Josephson array at offset charge 1/5 on the square lattice with diagonals: moment bootstrap

On the infinite square lattice with diagonals (both diagonals of every square are bonds), each site has a phase θ and an integer charge n = −i∂/∂θ. A site has 4 side bonds and 4 diagonal bonds. With ν = n − 1/5 and θ_ij = θ_i − θ_j,
H = ½ Σ ν_i² − (1/8) Σ_side cos θ_ij − ¼ Σ_diagonal cos θ_ij.
Bound the ground-state energy per site, e.

Bounds and proved ranges are rounded outwards (lower ends down, upper ends up). Gaps come from the rounded bounds.

A first lower bound is an uncertainty relation. Let C + iS = (1/8) Σ_side exp i(θ − θ_j) + ¼ Σ_diagonal exp i(θ − θ_j) around a site, so that C² + S² ≤ 9/4. For A = ν − i(1/2)S, A†A ≥ 0 reads ν² ≥ ½C − ¼S². A site's energy is at least ½ν² − ½C ≥ (1/8)C² − ¼C − 9/32, so e ≥ −13/32. Using instead ν² ≥ 0.04 and C ≤ 3/2 gives −0.73.

Trial states give the upper bounds −0.205 from a mean-field product with ⟨n⟩ = 0.19 and |⟨exp iθ⟩| = 0.76; −0.208 from a product of clusters of 4 and 2 sites.

The bootstrap works with the moments of a large periodic lattice's ground state, which stays a ground state when averaged over the space group, complex conjugation and the global phase. Let 1 be a neighbour of site 0 across a side bond and 2 be a neighbour across a diagonal bond, with a prime for another such neighbour, and average over the choices. Products are Weyl-ordered. Then
e = ½⟨ν²⟩ − ¼⟨cos(θ₀ − θ₁)⟩ − ½⟨cos(θ₀ − θ₂)⟩.
Minimizing this under constraints that the ground state obeys gives a lower bound. For any operators O, the matrix ⟨O†O′⟩ is positive (positivity), and ⟨[H, O]⟩ = 0 (stationarity). As no O can lower the energy, the matrix G(O, O′) = ½⟨O†[H, O′] + O′†[H, O]⟩ is positive too (stability). For example,
⟨[H, ν₀ exp i(θ₀ − θ₁)]⟩ = −1/16 − (3/16)⟨cos(θ₁ − θ₁′)⟩ − ½⟨cos(θ₁ − θ₂)⟩ − ⟨ν₀ν₁ cos(θ₀ − θ₁)⟩ + ⟨ν₀² cos(θ₀ − θ₁)⟩ + (1/16)⟨cos(2θ₀ − 2θ₁)⟩ + (3/16)⟨cos(2θ₀ − θ₁ − θ₁′)⟩ + ½⟨cos(2θ₀ − θ₁ − θ₂)⟩ = 0
⟨[H, ν₀ exp i(θ₀ − θ₂)]⟩ = −1/8 − ¼⟨cos(θ₁ − θ₂)⟩ − (3/8)⟨cos(θ₂ − θ₂′)⟩ − ⟨ν₀ν₂ cos(θ₀ − θ₂)⟩ + ⟨ν₀² cos(θ₀ − θ₂)⟩ + (1/8)⟨cos(2θ₀ − 2θ₂)⟩ + ¼⟨cos(2θ₀ − θ₁ − θ₂)⟩ + (3/8)⟨cos(2θ₀ − θ₂ − θ₂′)⟩ = 0
G(exp(iθ), exp(iθ)) = 1/2 + ⟨ν⟩
G(exp(−iθ), exp(−iθ)) = 1/2 − ⟨ν⟩
G(exp i(θ₀ − θ₁), exp i(θ₀ − θ₁)) = 1

The first rung is positivity for the operators 1, ν₀, and ν_j and exp ±iθ_0j for the 8 neighbours j of site 0. Later rungs add stationarity and stability, which grow with the moments in use, and these groups of operators (not counting any that the first rung has):
phases (25 operators): exp iθ within two steps
doubles (16 operators): exp 2iθ_ij on bonds at site 0
kicks (100 operators): exp iθ_i times 1, ν_i, ν_j or exp iθ_ij, and adjoints, on the same bonds
currents (32 operators): ν_i exp ±iθ_ij there
integers: ⟨O†N(N − 1)O′⟩ is positive for phase factors O, as N = n₀ or n₀ + n_j is a whole number
Each dual certificate is checked in interval arithmetic. Its residual is controlled by a priori bounds from ⟨ν²⟩ ≤ 1.6, which holds because e is at most the energy of n = 0.

Each row keeps the earlier constraints. Where there was a choice, the first column shows the gap that each candidate would leave, and the best was taken. Gaps to −0.208 are relative to the best trial state's gain over the state n = 0, which is 0.02 + 0.208 = 0.228.
gap if added | added | moments | largest matrix | e ≥ | gap | seconds (other candidates excluded)
– | first rung | 29 | 26 | −0.311 | 45% | 0.02
phases 45%, doubles 30%, kicks 21%, currents 22%, integers 45%, stationarity 45%, stability 45% | kicks | 118 | 50 | −0.257 | 21% | 0.1
phases 21%, doubles 21%, currents 21%, integers 21%, stationarity 21%, stability 21% | stationarity | 118 | 50 | −0.256 | 21% | 0.1
phases 21%, doubles 21%, currents 20%, integers 21%, stability 21% | currents | 142 | 58 | −0.253 | 20% | 0.1
phases 20%, doubles 19%, integers 20%, stability 20% | doubles | 168 | 74 | −0.251 | 19% | 0.2
phases 19%, integers 18%, stability 19% | integers | 318 | 74 | −0.250 | 18% | 0.4
phases 18%, stability 18% | phases | 368 | 74 | −0.250 | 18% | 0.4
– | stability | 460 | 74 | −0.250 | 18% | 0.7
The last rung has 47 stationarity equations. Its gap is 21% without currents, 20% without doubles, 19% without stationarity, 19% without integers and still 18% without any one of phases, kicks or stability.

Some optimal moments of the first and last rungs follow. They are uncertified, and quantities at an optimum use their unrounded values. Extremizing a moment on the last rung, with the energy held below the best trial state's, proves a range for it. A dash marks a first-rung moment that isn't in e.
moment | first rung | last rung | proved range
⟨ν⟩ | – | −0.01 | −0.16 to 0.16
⟨ν²⟩ | 0.31 | 0.41 | 0.31 to 0.59
⟨cos(θ₀ − θ₁)⟩ | 0.60 | 0.60 | 0.36 to 0.67
⟨cos(θ₀ − θ₂)⟩ | 0.63 | 0.61 | 0.48 to 0.69
⟨ν₀ν₁⟩ | – | −0.04 | −0.17 to 0.07
⟨cos(2θ₀ − 2θ₁)⟩ | – | 0.13 | −0.03 to 0.21
The mean charge ⟨n⟩ = ⟨ν⟩ + 1/5 is strictly between 0 and 1, which excludes a Mott insulator of integer filling. In all, −0.250 ≤ e ≤ −0.208. Fitted to the last rung's moments, the operator A ≈ ν₀ + 0.0085 − 0.15i Σ_side sin θ_0j − 0.2i Σ_diagonal sin θ_0j + 0.014i Σ_side sin 2θ_0j + 0.007i Σ_diagonal sin 2θ_0j has ⟨A†A⟩ = 0.00045 before rounding, against 0.41 for its first term alone, so its square is a nearly tight constraint.

With kicks, stationarity, currents, doubles and integers added, at other Josephson couplings:
factor | e ≥ | trial state's e | ⟨ν⟩
1/4 | 0.0104 | 0.0153 | −0.22 to −0.11
1/2 | −0.052 | −0.020 | −0.28 to 0.19
2 | −0.753 | −0.704 | −0.31 to 0.31
4 | −1.910 | −1.838 | −0.38 to 0.38